Density-matrix bounds for 1,2,3-trioxolane (C₂H₄O₃) as its C1–H1 and C2–H4 bonds stretch, (8e, 8o)

The model geometry is Cs, with these bond lengths in Å: C1–C2 1.56; C1–O3, C2–O1 1.41; O1–O2, O2–O3 1.41; C1–H1, C2–H4 1.10; C1–H2, C2–H3 1.09. Angles: O3–C1–C2 103°, O2–O3–C1 105°, H1–C1–C2 111°, H2–C1–C2 114°. Dihedrals: H1–C1–C2–O1 −119°, H2–C1–C2–O1 115°, O3–C1–C2–O1 0°, O2–O3–C1–C2 about −27°. From there C1–H1 and C2–H4 are set to r = 0.9, 1.1, 1.3, 1.6, 1.9, 2.2 and 2.8 Å, the pieces moving rigidly. At each point H is the Coulomb Hamiltonian of 8 electrons in the 8 natural orbitals of a ¹A′ CASSCF/6-31G solution, with 16 inner orbitals (10 a′, 6 a″) kept full. This finite model is defined by its integrals in double precision, and its lower bounds say nothing about the continuum.

Orbitals at 1.1 Å (Cs labels; main atomic weights):
1 (a″): σ(C–H); C 2s 28%, C 2p 27%, H2/H3 1s 24%
2 (a′): σ(C–H); C 2p 37%, H2/H3 1s 25%, C 2s 19%
3 (a′): σ(C–H); C 2p 60%, H1/H4 1s 23%
4 (a″): σ(C–H); C 2p 51%, H1/H4 1s 27%
5 (a′): σ*(C–H); H1/H4 1s 43%, C 2p 34%
6 (a″): σ*(C1–H1, C2–H4); H1/H4 1s 53%, C 2p 29%
7 (a′): σ*(C–H); H2/H3 1s 40%, C 2s 25%, C 2p 18%
8 (a″): σ*(C1–H2, C2–H3); H2/H3 1s 53%, C 2p 34%

E(r) is H's lowest singlet eigenvalue, in millihartree (mEh) from −302.289 hartree. The correlation energy will mean its depth below the restricted Hartree–Fock solution of H that is reached from Φ, the closed-shell determinant of these orbitals with most weight in that state. How do the lower bounds hold up along this path, and do MP2 or coupled cluster fall below them?

Energy bounds are rounded outwards (lower ones down, upper ones up), and MP2, CCSD and CCSD(T) energies towards E. The bounds' gaps, and the percentages that follow, come from the printed numbers.

⟨H⟩ is linear in the one- and two-electron density matrices (the moments), so its minimum under conditions that every state obeys is a lower bound, here certified in interval arithmetic. The minimizing moments are called the optimum. With annihilators a, occupations n = a†a and their total N, ⟨B†B⟩ ≥ 0 for any linear combination B of monomials aa (D), a†a† (Q) or a†a (G). For aaa (T1) or a†aa (T2), the three-electron terms cancel in ⟨B†B + BB†⟩ ≥ 0. The moments are spin-invariant, and obey the sum rules ⟨X(N − 8)⟩ = ⟨XS_z⟩ = 0 for X = 1 or a†a.

Full CI gives the trial state Ψ (¹A′), which is numerically exact, so the gaps below are the lower bounds' own slack.
r | natural occupations | weight of Φ | correlation energy | E ≤
0.9 Å | 1.99 1.99 1.98 1.98 0.02 0.02 0.01 0.01 | 0.97 | 61.8 | 0.015
1.1 Å | 1.98 1.98 1.98 1.98 0.02 0.02 0.02 0.02 | 0.96 | 73.1 | −73.205
1.3 Å | 1.98 1.98 1.97 1.96 0.04 0.04 0.02 0.02 | 0.94 | 86.3 | −41.080
1.6 Å | 1.98 1.98 1.92 1.91 0.09 0.08 0.02 0.02 | 0.90 | 112 | 49.692
1.9 Å | 1.98 1.98 1.84 1.80 0.20 0.16 0.02 0.02 | 0.81 | 147 | 130.215
2.2 Å | 1.98 1.98 1.73 1.61 0.39 0.27 0.02 0.02 | 0.68 | 195 | 184.665
2.8 Å | 1.98 1.98 1.62 1.02 0.98 0.38 0.02 0.02 | 0.38 | 311 | 220.879

Lower bounds, with each gap as a share of the correlation energy:
r | DQ | DQG | DQG+T1 | DQG+T1+T2
0.9 Å | −107.4 (174%) | −2.34 (3.8%) | −0.280 (0.48%) | −0.004 (0.031%)
1.1 Å | −298 (308%) | −76.05 (3.9%) | −73.661 (0.62%) | −73.240 (0.048%)
1.3 Å | −548 (587%) | −44.38 (3.8%) | −41.746 (0.77%) | −41.135 (0.064%)
1.6 Å | −659 (633%) | 45.48 (3.8%) | 48.586 (0.99%) | 49.596 (0.086%)
1.9 Å | −644 (527%) | 124.70 (3.8%) | 128.599 (1.1%) | 130.078 (0.093%)
2.2 Å | −594 (399%) | 177.26 (3.8%) | 182.827 (0.94%) | 184.479 (0.095%)
2.8 Å | −513 (236%) | 213.70 (2.3%) | 219.633 (0.40%) | 220.701 (0.057%)
mean seconds | 0.2 | 0.5 | 1.1 | 7.5

Next is the DQG optimum, uncertified. An eigenvalue is the least value of a condition's mean square over B with coefficients of norm 1 (– if above −10⁻⁵).
r | DQG gap | largest difference from Ψ's occupations | T1 eigenvalue | T2 eigenvalue | gap closed by T1
0.9 Å | 2.355 | 0.0010 | −0.0021 | −0.0039 | 87%
1.1 Å | 2.845 | 0.0023 | −0.0028 | −0.0057 | 84%
1.3 Å | 3.30 | 0.0021 | −0.0040 | −0.0073 | 80%
1.6 Å | 4.212 | 0.0051 | −0.0054 | −0.0097 | 74%
1.9 Å | 5.515 | 0.011 | −0.0090 | −0.013 | 71%
2.2 Å | 7.405 | 0.028 | −0.020 | −0.031 | 75%
2.8 Å | 7.179 | 0.032 | −0.035 | −0.054 | 83%

At 1.1 Å, Ψ has the leading weights |22220000⟩ 0.961, |22111100⟩ 0.0035, |11220011⟩ 0.0023 (digits are occupations of that point's natural orbitals, in order). The DQG optimum violates T2, for example on orbitals 1, 2, 3, 4 [σ(C–H)]. Take B₁ = a†₄↓a₃↑a₁↑, B₂ = a†₃↓a₄↑a₁↑ and B₃ = a†₁↓a₂↑a₁↑ (braces are anticommutators).
rounded mean of | Ψ | DQG
{B₁†, B₁} = n₁↑n₃↑(1−n₄↓) + (1−n₁↑)(1−n₃↑)n₄↓ = n₄↓ + n₁↑n₃↑ − n₁↑n₄↓ − n₃↑n₄↓ | 0.0064 | 0.0065
{B₂†, B₂} = n₁↑(1−n₃↓)n₄↑ + (1−n₁↑)n₃↓(1−n₄↑) | 0.0051 | 0.0050
{B₃†, B₃} = n₁↑(1−n₁↓)n₂↑ + (1−n₁↑)n₁↓(1−n₂↑) | 0.0039 | 0.0016
{B₁†, B₂} = −[n₁↑ + (1−n₁↑)]a†₃↑a†₃↓a₄↓a₄↑ = −a†₃↑a†₃↓a₄↓a₄↑ | −0.0035 | −0.0042
{B₁†, B₃} = [n₁↑ + (1−n₁↑)]a†₁↓a†₃↑a₄↓a₂↑ = a†₁↓a†₃↑a₄↓a₂↑ | 0.0018 | 0.0016
{B₂†, B₃} = [n₁↑ + (1−n₁↑)]a†₁↓a†₄↑a₃↓a₂↑ = a†₁↓a†₄↑a₃↓a₂↑ | 0.0018 | 0.0017
For B = B₁ + B₂ − B₃, the last column gives ⟨B†B + BB†⟩ = 0.0065 + 0.0050 + 0.0016 − 2×0.0042 − 2×0.0016 − 2×0.0017 = −0.0019, against 0.0012 in Ψ. Alone, this 3×3 block gains next to nothing.

That optimum also violates T1, for example on orbitals 1, 3, 4 [σ(C–H)], 5 [σ*(C–H)], 6 [σ*(C1–H1, C2–H4)], 7 [σ*(C–H)] and 8 [σ*(C1–H2, C2–H3)]. Take B₁ = a₈↑a₇↑a₄↓, B₂ = a₈↑a₆↑a₃↓ and B₃ = a₈↑a₅↑a₁↓.
rounded mean of | Ψ | DQG
{B₁†, B₁} = n₄↓n₇↑n₈↑ + (1−n₄↓)(1−n₇↑)(1−n₈↑) = 1 − n₄↓ − n₇↑ − n₈↑ + n₄↓n₇↑ + n₄↓n₈↑ + n₇↑n₈↑ | 0.0072 | 0.0070
{B₂†, B₂} = n₃↓n₆↑n₈↑ + (1−n₃↓)(1−n₆↑)(1−n₈↑) | 0.0054 | 0.0052
{B₃†, B₃} = n₁↓n₅↑n₈↑ + (1−n₁↓)(1−n₅↑)(1−n₈↑) | 0.0048 | 0.0019
{B₁†, B₂} = [n₈↑ + (1−n₈↑)]a†₄↓a†₇↑a₆↑a₃↓ = a†₄↓a†₇↑a₆↑a₃↓ | 0.0012 | 0.0009
{B₁†, B₃} = [n₈↑ + (1−n₈↑)]a†₄↓a†₇↑a₅↑a₁↓ = a†₄↓a†₇↑a₅↑a₁↓ | −0.0026 | −0.0024
{B₂†, B₃} = [n₈↑ + (1−n₈↑)]a†₃↓a†₆↑a₅↑a₁↓ = a†₃↓a†₆↑a₅↑a₁↓ | 0.0021 | 0.0030
For B = B₁ − B₂ + 2B₃, the last column gives ⟨B†B + BB†⟩ = 0.0070 + 0.0052 + 4×0.0019 − 2×0.0009 − 4×0.0024 − 4×0.0030 = −0.0036, against 0.0106 in Ψ. Alone, this 3×3 block gains next to nothing.

At 2.2 Å, where the DQG gap is largest in mEh, Ψ has the leading weights |22220000⟩ 0.682, |22111100⟩ 0.129, |22202000⟩ 0.079. The DQG optimum violates T1, for example on orbitals 3, 4 [σ(C1–H1, C2–H4)] and 5, 6 [σ*(C1–H1, C2–H4)]. Take B₁ = a₆↑a₃↓a₃↑ and B₂ = a₅↓a₄↑a₃↑.
rounded mean of | Ψ | DQG
{B₁†, B₁} = n₃↑n₃↓n₆↑ + (1−n₃↑)(1−n₃↓)(1−n₆↑) = 1 − n₃↑ − n₃↓ − n₆↑ + n₃↑n₃↓ + n₃↑n₆↑ + n₃↓n₆↑ | 0.045 | 0.026
{B₂†, B₂} = n₃↑n₄↑n₅↓ + (1−n₃↑)(1−n₄↑)(1−n₅↓) | 0.003 | 0.000
{B₁†, B₂} = [n₃↑ + (1−n₃↑)]a†₃↓a†₆↑a₅↓a₄↑ = a†₃↓a†₆↑a₅↓a₄↑ | −0.009 | −0.018
In the last column B₂ has a mean square of about zero, which by Cauchy–Schwarz leaves no room for such a cross term. For B = B₁ + 2B₂, ⟨B†B + BB†⟩ = 0.026 + 4×0.000 − 4×0.018 = −0.046, against 0.021 in Ψ. Alone, this 2×2 block gives E ≥ 177.40, closing 1.9% of the gap.

That optimum also violates T2, for example on orbitals 3, 4 [σ(C1–H1, C2–H4)] and 5, 6 [σ*(C1–H1, C2–H4)]. Take B₁ = a†₅↓a₆↑a₃↑ and B₂ = a†₃↓a₄↑a₃↑.
rounded mean of | Ψ | DQG
{B₁†, B₁} = n₃↑(1−n₅↓)n₆↑ + (1−n₃↑)n₅↓(1−n₆↑) = n₅↓ − n₃↑n₅↓ + n₃↑n₆↑ − n₅↓n₆↑ | 0.045 | 0.026
{B₂†, B₂} = n₃↑(1−n₃↓)n₄↑ + (1−n₃↑)n₃↓(1−n₄↑) | 0.003 | 0.002
{B₁†, B₂} = [n₃↑ + (1−n₃↑)]a†₃↓a†₆↑a₅↓a₄↑ = a†₃↓a†₆↑a₅↓a₄↑ | −0.009 | −0.018
In the last column the cross term's size exceeds the Cauchy–Schwarz limit √(0.026×0.002) = 0.007. For B = B₁ + 2B₂, ⟨B†B + BB†⟩ = 0.026 + 4×0.002 − 4×0.018 = −0.038, against 0.021 in Ψ. Alone, this 2×2 block gives E ≥ 177.39, closing 1.8% of the gap.

At 2.8 Å, Ψ has the leading weights |22220000⟩ 0.383, |22202000⟩ 0.372, |22020200⟩ 0.080. The DQG optimum violates T2, for example on orbitals 3, 4 [σ(C1–H1, C2–H4)] and 5, 6 [σ*(C1–H1, C2–H4)]. Take B₁ = a†₃↓a₄↓a₄↑ and B₂ = a†₆↑a₅↑a₄↑.
rounded mean of | Ψ | DQG
{B₁†, B₁} = (1−n₃↓)n₄↑n₄↓ + n₃↓(1−n₄↑)(1−n₄↓) = n₃↓ − n₃↓n₄↑ − n₃↓n₄↓ + n₄↑n₄↓ | 0.467 | 0.451
{B₂†, B₂} = n₄↑n₅↑(1−n₆↑) + (1−n₄↑)(1−n₅↑)n₆↑ | 0.052 | 0.032
{B₁†, B₂} = [n₄↑ + (1−n₄↑)]a†₄↓a†₆↑a₅↑a₃↓ = a†₄↓a†₆↑a₅↑a₃↓ | −0.132 | −0.146
In the last column the cross term's size exceeds the Cauchy–Schwarz limit √(0.451×0.032) = 0.120. For B = B₁ + 3B₂, ⟨B†B + BB†⟩ = 0.451 + 9×0.032 − 6×0.146 = −0.137, against 0.143 in Ψ. Alone, this 2×2 block, the better of two tried, gives E ≥ 213.94, closing 3.3% of the gap.

MP2, CCSD (iterated from the CISD amplitudes) and CCSD(T) are floating-point values for the same H, on the restricted Hartree–Fock solution that Φ relaxes to. A value below a lower bound is marked with the first rung that shows it. Unmarked values lie above E.
r | HOMO–LUMO gap (hartree) | MP2 | CCSD | CCSD(T)
0.9 Å | 1.22 | 18.0 | 0.062 | 0.035
1.1 Å | 1.15 | −51.0 | −73.117 | −73.166
1.3 Å | 0.91 | −13.0 | −40.918 | −41.007
1.6 Å | 0.64 | 90.8 | 50.08 | 49.863
1.9 Å | 0.46 | 191.1 | 131.10 | 130.53
2.2 Å | 0.35 | 272.6 | 185.73 | 184.21 < DQG+T1+T2
2.8 Å | 0.19 | 380.3 | 191.6 < DQG | 188.6 < DQG
CCSD(T) is below this H's exact energy at 2.2 Å and 2.8 Å, at 2.8 Å by at least 220.701 − 188.6 = 32.101 mEh (10% of the correlation energy). CCSD is below this H's exact energy at 2.8 Å, by at least 220.701 − 191.6 = 29.101 mEh (9.4% of the correlation energy).

One point's lower bound and another's upper bound enclose E(2.8 Å) − E(1.1 Å), which the trial energies put at 294.084.
conditions | at least | at most | width over that
DQG | 213.70 − (−73.205) = 286.905 | 220.879 − (−76.05) = 296.929 | 3.4%
DQG+T1 | 219.633 − (−73.205) = 292.838 | 220.879 − (−73.661) = 294.54 | 0.58%
DQG+T1+T2 | 220.701 − (−73.205) = 293.906 | 220.879 − (−73.240) = 294.119 | 0.072%
DQG proves that 1.1 Å is the lowest of these points in this orbital space, whereas DQ cannot rule out 0.9 Å, 1.3 Å, 1.6 Å, 1.9 Å, 2.2 Å or 2.8 Å.